Three different atoms in a one-dimensional trap

Atoms A, B and C of masses 2, 1 and 3 move on a continuous line, each in a harmonic trap with ħ = ω = 1. Pairs repel by gδ(x − x′), with g(AB) = 1, g(AC) = 1 and g(BC) = 2. E is the third level of odd parity of the internal motion, without the centre of mass's ½.

Bounds are rounded outwards (lower ones down, upper ones up). Gaps come from the printed numbers.

In mass-scaled coordinates this is a plane oscillator, where a pair of reduced mass μ makes a δ line of strength γ = g√μ: 1√(2/3) = 0.81650 for AB, 1√(6/5) = 1.0954 for AC and 2√(3/4) = 1.7321 for BC. Each ordering fills a wedge of angle φ, with cos²φ = (2/3) × (6/5)/2² = 1/5 (63.43°) for BAC, cos²φ = (2/3) × (3/4)/1² = 1/2 (45.00°) for ABC and cos²φ = (6/5) × (3/4)/3² = 1/10 (71.57°) for ACB. Free levels are 2, 2, 4, 4, 4, 4, 6, 6, …, and hard cores on all three pairs give 1 + 180°/45.00° in ABC, so 4 ≤ E ≤ 5.

Weinstein weakens each line by letting it act on only n Hermite modes. With G their free resolvent, each negative eigenvalue of 1/γ + G(ε) is a level lifted above ε. One mode for each line lifts this level by less than 0.01.

Rayleigh–Ritz with polynomials in each wedge's polar coordinates gives upper bounds. Gaps are relative to the shift from 4, about 0.145.
n | trial functions | lower | upper | gap | time
1 | hard cores | 4.00 | 5.00 | 690% | 0.099 s
2 | 18 | 4.14 | 4.31 | 117% | 90 ms
4 | 60 | 4.145351 | 4.145430 | 0.054% | 0.13 s
8 | 126 | 4.1453655 | 4.1453674 | 0.0013% | 0.18 s
16 | 270 | 4.14536700 | 4.14536726 | 0.00018% | 0.40 s
So 4.14536700 ≤ E ≤ 4.14536726. Eight modes give 4.067 without AB (whose trial ⟨V⟩ is 0.063), 4.093 without AC (whose trial ⟨V⟩ is 0.013) and 4.004 without BC (whose trial ⟨V⟩ is 0.075).

The same methods enclose the other low levels of this symmetry.
level | free | bounds (lower at n = 8) | all cores hard
lowest | 2 | [2.581344, 2.581353] | 1 + 180°/71.57° ≈ 3.515 in ACB
second | 2 | [2.826768, 2.826790] | 1 + 180°/63.43° ≈ 3.838 in BAC
fourth | 4 | [4.510455, 4.510477] | 3 + 180°/71.57° ≈ 5.515 in ACB
fifth | 4 | [4.748639, 4.748707] | 3 + 180°/63.43° ≈ 5.838 in BAC
sixth | 4 | [4.829545, 4.829550] | 1 + 360°/71.57° ≈ 6.030 in ACB

Scaling all couplings:
g(AB), g(AC), g(BC) | lower at n = 16 | upper
0.1, 0.1, 0.2 | 4.0135742 | 4.0135743
0.5, 0.5, 1 | 4.0705247 | 4.0705249
2, 2, 4 | 4.2908871 | 4.2908881
10, 10, 20 | 4.7633419 | 4.7633427